First stop band for sound in a laminate of five layers

Longitudinal waves cross an infinite laminate of period 1, obeying −(p u′)′ = λ w u with λ = (2πν)². Its layers have thicknesses d = 0.05, 0.1, 0.3, 0.35 and 0.2, moduli p = 10, 4, 5, 2 and 5, and densities w = 5, 1.5, 1, 2 and 5. Bound the frequencies ν₁ and ν₂ at the edges of the first gap.

Bounds are rounded outwards (lower ones down, upper ones up). Percentages come from the printed numbers, and those after “at least” are rounded down.

The edges are the two lowest antiperiodic eigenvalues λⱼ = 1/xⱼ, and by Hadamard's theorem the period's transfer matrix has (2 + tr T)/4 = Π(1 − λxⱼ). A layer with r = d/p, m = wd and φ² = λrm multiplies (u, pu′) by [[cos φ, r sin φ/φ], [−λm sin φ/φ, cos φ]]. The running product T is a power series with exact rational coefficients, shown here cut short and rounded:

through layer | r | m | T₁₁ | T₁₂ | T₂₁ | T₂₂
1 | 0.005 | 0.25 | 1 − 0.000625λ + 6.5104×10⁻⁸λ² | 0.005 − 1.0417×10⁻⁶λ | −0.25λ + 5.2083×10⁻⁵λ² | 1 − 0.000625λ + 6.5104×10⁻⁸λ²
2 | 0.025 | 0.15 | 1 − 0.00875λ + 7.0313×10⁻⁶λ² | 0.03 − 4.1667×10⁻⁵λ | −0.4λ + 0.00070833λ² | 1 − 0.00325λ + 2.4479×10⁻⁶λ²
3 | 0.06 | 0.3 | 1 − 0.04175λ + 0.00021378λ² | 0.09 − 0.00068667λ | −0.7λ + 0.0078333λ² | 1 − 0.02125λ + 8.4698×10⁻⁵λ²
4 | 0.175 | 0.7 | 1 − 0.2255λ + 0.0072681λ² | 0.265 − 0.013491λ | −1.4λ + 0.094225λ² | 1 − 0.1455λ + 0.0037784λ²
5 | 0.04 | 1 | 1 − 0.3015λ + 0.015987λ² | 0.305 − 0.0248775λ | −2.4λ + 0.35439λ² | 1 − 0.4305λ + 0.022013λ²

The full, unrounded product has
(2 + tr T)/4 ≈ 1 − 0.183 λ + 0.00949992708 λ² − 0.000194582580 λ³ + 2.13137076×10⁻⁶ λ⁴ − 1.45146850×10⁻⁸ λ⁵ + …

The xⱼ are the Green's operator's eigenvalues, all positive, and Newton's identities give its traces sₙ = Σ xⱼⁿ:
s₁ = Σr Σm/4 = 0.305×2.4/4 = 0.183
s₂ ≈ 0.183 s₁ − 0.00949992708 × 2 ≈ 0.0144891458
s₃ ≈ 0.183 s₂ − 0.00949992708 s₁ + 0.000194582580 × 3 ≈ 0.00149677477
s₄ ≈ 0.183 s₃ − 0.00949992708 s₂ + 0.000194582580 s₁ − 2.13137076×10⁻⁶ × 4 ≈ 0.000163347083
s₅ ≈ 0.183 s₄ − 0.00949992708 s₃ + 0.000194582580 s₂ − 2.13137076×10⁻⁶ s₁ + 1.45146850×10⁻⁸ × 5 ≈ 1.81751330×10⁻⁵

Since x₁ ≤ s₁, ν₁ ≥ 0.372 (Lyapunov, Krein). The ratio sₙ/sₙ₋₁ bounds x₁ from below, being a weighted mean of the xⱼ. Likewise the roots of (s₃ − xs₂)(s₅ − xs₄) = (s₄ − xs₃)² are Ritz values, and bound x₁ and x₂ from below. From these s₂ to s₅, x² − 0.14908729x + 0.0041274355 ≈ 0, so x₁ ≥ 0.11234 and x₂ ≥ 0.0367. Each leaves less of s₅ for the other: x₁⁵ + x₂⁵ ≤ s₅, with x₂ ≤ x₁, gives x₁ ≤ 0.11261 and x₂ ≤ 0.0491. The exact traces confirm all four. Without rounding, in terms of ν = 1/(2π√x), and ending at other traces, against a true gap of about 0.3084 (uncertified, from the roots of 2 + tr T):

last trace | ν₁ | ν₂ | share of the gap proved
1 | ≥ 0.372 | ≥ 0.526 | none
2 | [0.458, 0.566] | ≥ 0.545 | none
3 | [0.470, 0.496] | ≥ 0.587 | 29.5%
4 | [0.4733, 0.4791] | [0.637, 1.190] | 51.2%
5 | [0.47427, 0.47483] | [0.721, 0.831] | 79.8%
6 | [0.474408, 0.474445] | [0.767, 0.791] | 94.9%
7 | [0.4744179, 0.4744202] | [0.7800, 0.7840] | 99.1%
8 | [0.4744185, 0.4744188] | [0.78235, 0.78302] | 99.8%
9 | [0.4744186, 0.4744187] | [0.78274, 0.78286] | 99.97%

Nine traces take 32 ms and forbid 0.4744187 < ν < 0.78274, a band 49% as wide as its central frequency. By their upper bounds, the two edges supply at least 61% and 22% of s₁, and 95% and 4.7% of s₃. The travel time is Σ√(rm) ≈ 0.03536 + 0.06124 + 0.1342 + 0.3500 + 0.2000, so Bragg's condition gives ν ≈ 0.640, inside the gap.